⁷⁴Ni in the p3/2–f5/2–p1/2–g9/2 shell model with a contact force, spin 4

⁷⁴Ni is modelled as 18 neutrons outside an inert ⁵⁶Ni core, in the finite basis of the orbits 1p3/2, 0f5/2, 1p1/2 and 0g9/2 at ε = 0, 0.8, 1.1 and 3.5 MeV. They interact only through the contact force −C b³ δ(r₁ − r₂), for oscillator orbitals of length b, with C = 50 MeV. Bound E, the lowest of the 106 levels with spin I = 4 and either parity.

Bounds are rounded outwards (lower ones down, upper ones up). Gaps come from the printed numbers.

Some diagonal elements of the interaction V, in MeV:
f5/2–f5/2, J = 0, 2, 4: −1.82, −0.42, −0.17
f5/2–p1/2, J = 2, 3: −0.41, 0
f5/2–g9/2, J = 2…7: 0, −0.13, 0, −0.28, 0, −0.74
p1/2–p1/2, J = 0: −0.90
p1/2–g9/2, J = 4, 5: 0, −0.29
g9/2–g9/2, J = 0, 2, 4, 6, 8: −2.39, −0.58, −0.30, −0.18, −0.10
Between J = 0 pairs in p3/2, f5/2, p1/2, g9/2, V ≈ [−1.80, −0.84, −1.27, −1.01; −0.84, −1.82, −0.59, −1.96; −1.27, −0.59, −0.90, −0.71; −1.01, −1.96, −0.71, −2.39].

Average over all determinants of (p3/2)⁴ (f5/2)⁶ (p1/2)² (g9/2)⁶. Pair counts times means of the unrounded V are 6·(−0.6002) for p3/2–p3/2, 24·(−0.1711) for p3/2–f5/2, 8·(−0.4502) for p3/2–p1/2, 24·(−0.1591) for p3/2–g9/2, 15·(−0.3648) for f5/2–f5/2, 12·(−0.1711) for f5/2–p1/2, 36·(−0.2533) for f5/2–g9/2, 1·(−0.9003) for p1/2–p1/2, 12·(−0.1591) for p1/2–g9/2 and 15·(−0.2658) for g9/2–g9/2. With Σε = 28, this centroid, taken without regard to spin, is −10.57.

H is the sum over 153 pairs of V + (ε₁ + ε₂)/17, whose lowest eigenvalues are at least −4.945 (J = 0⁺), −1.541 (J = 0⁺), −1.516 (J = 2⁺), −0.674 (J = 2⁺), −0.577 (J = 4⁺), −0.492 (J = 7⁻), −0.483 (J = 3⁻), −0.444 (J = 5⁻), −0.067 (J = 2⁺) and −0.029 (J = 4⁺). So E ≥ 153·(−4.945) ≥ −756.59. By Yang's bound one pair state holds at most 18·6/(2·22) = 27/11 pairs, so filling the multiplets gives E ≥ (27/11)·(−4.945) + (27/11)·(−1.541) + (135/11)·(−1.516) + (135/11)·(−0.674) + (243/11)·(−0.577) + (405/11)·(−0.492) + (189/11)·(−0.483) + 27·(−0.444) + (135/11)·(−0.067) + (90/11)·(−0.029) ≥ −95.01.

Minimizing ⟨H⟩ over two-body density matrices that obey necessary conditions gives a lower bound. Coupled to good angular momentum, the matrix has 65 entries, with ⟨I²⟩ = 20 (which fixes the spin only on average). D, Q and G require ⟨O†O⟩ ≥ 0 for O = aa, a†a† and a†a, and T1 and T2 require ⟨O†O + OO†⟩ ≥ 0 for a†a†a† and a†a†a, in blocks labelled by the rank and parity of O. Where a row's optimum clearly violates a block not yet imposed, one is named.
conditions | blocks, largest size | E ≥ | gap | violated eigenvalue | time
D | 13, 6 | −478.07 | 9062% | G(1⁺): −27 | 20 ms
DQ | 26, 6 | −23.59 | 220% | G(1⁺): −0.30 | 30 ms
DG | 29, 9 | −15.47 | 62% | Q(0⁺): −0.28 | 50 ms
DQG | 42, 9 | −14.92 | 51% | T2(5/2⁺): −0.031 | 50 ms
+T1 | 63, 16 | −14.92 | 51% | T2(5/2⁺): −0.031 | 0.1 s
+T2 | 88, 50 | −14.61 | 45% | – | 1 s
From above, diagonalization in the better parity sector (220 states, 40 ms) gives −12.28. So −14.61 ≤ E ≤ −12.28 MeV, with the lower bound from the +T2 row, whose own certificate isn't printed. Gaps to that upper bound are shares of 5.14 MeV, the depth of V's lowest eigenvalue.

In the trial state, the DQG certificate's squares make up its gap of 2.64 MeV (G 99%, Q 1%). Of its 16 G blocks, these matter most. Listed, from unrounded values, are the lowest eigenvalue at the DQ optimum, the MeV lost if the block is dropped, its squares' value in the trial state, and the main transitions in its leading square.
block | eigenvalue | loss | value | transitions
(3⁺) | −0.30 | 0.26 | 0.74 | 67% f5/2→f5/2, 16% f5/2→p1/2, 10% p1/2→f5/2
(1⁺) | −0.30 | 0.17 | 0.03 | 31% f5/2→f5/2, 25% p3/2→p3/2, 16% p1/2→p3/2
(2⁻) | −0.15 | 0.16 | 0.16 | 90% g9/2→f5/2, 10% f5/2→g9/2
(5⁺) | −0.21 | 0.038 | 1.35 | 99% g9/2→g9/2
(4⁻) | −0.19 | 0.031 | 0.16 | 44% g9/2→f5/2, 33% g9/2→p1/2, 14% g9/2→p3/2
(3⁻) | −0.15 | 0.023 | 0.10 | 49% g9/2→f5/2, 43% g9/2→p3/2, 6% f5/2→g9/2
(5⁻) | −0.19 | 0.0090 | 0.05 | 82% g9/2→f5/2, 10% f5/2→g9/2, 7% g9/2→p1/2

The orbits' occupations (uncertified), and the number of pairs in the fullest J = 0 state:
optimum | p3/2 | f5/2 | p1/2 | g9/2 | pairs
DQ | 3.59 | 5.38 | 1.70 | 7.33 | 4.32
DQG | 3.92 | 5.70 | 1.93 | 6.45 | 2.00
+T1 | 3.92 | 5.70 | 1.93 | 6.45 | 2.00
+T2 | 3.92 | 5.73 | 1.94 | 6.41 | 1.88
diagonalization | 3.96 | 5.87 | 1.97 | 6.19 | 1.18

The lowest level of each of these spins, with the same H, has these two lower bounds and upper bound:
I | DQG | +T2 | E ≤
0 | −15.28 | −15.24 | −15.23
2 | −15.18 | −15.07 | −12.63
4 | −14.92 | −14.61 | −12.28
6 | −14.50 | −13.87 | −12.14
8 | −13.89 | −12.85 | −12.06
10 | −12.76 | −11.53 | −10.22
Above the I = 0 level, I = 2 lies at 0.16 to 2.61, I = 4 lies at 0.62 to 2.96 and I = 6 lies at 1.36 to 3.10 MeV, and I = 8 and 10 lie above it too. A mixture of the I = 0 and 8 trial states has the same ⟨I²⟩ as I = 4 and an energy of at most −14.34, so no further positivity condition could lift that spin's bound above that energy.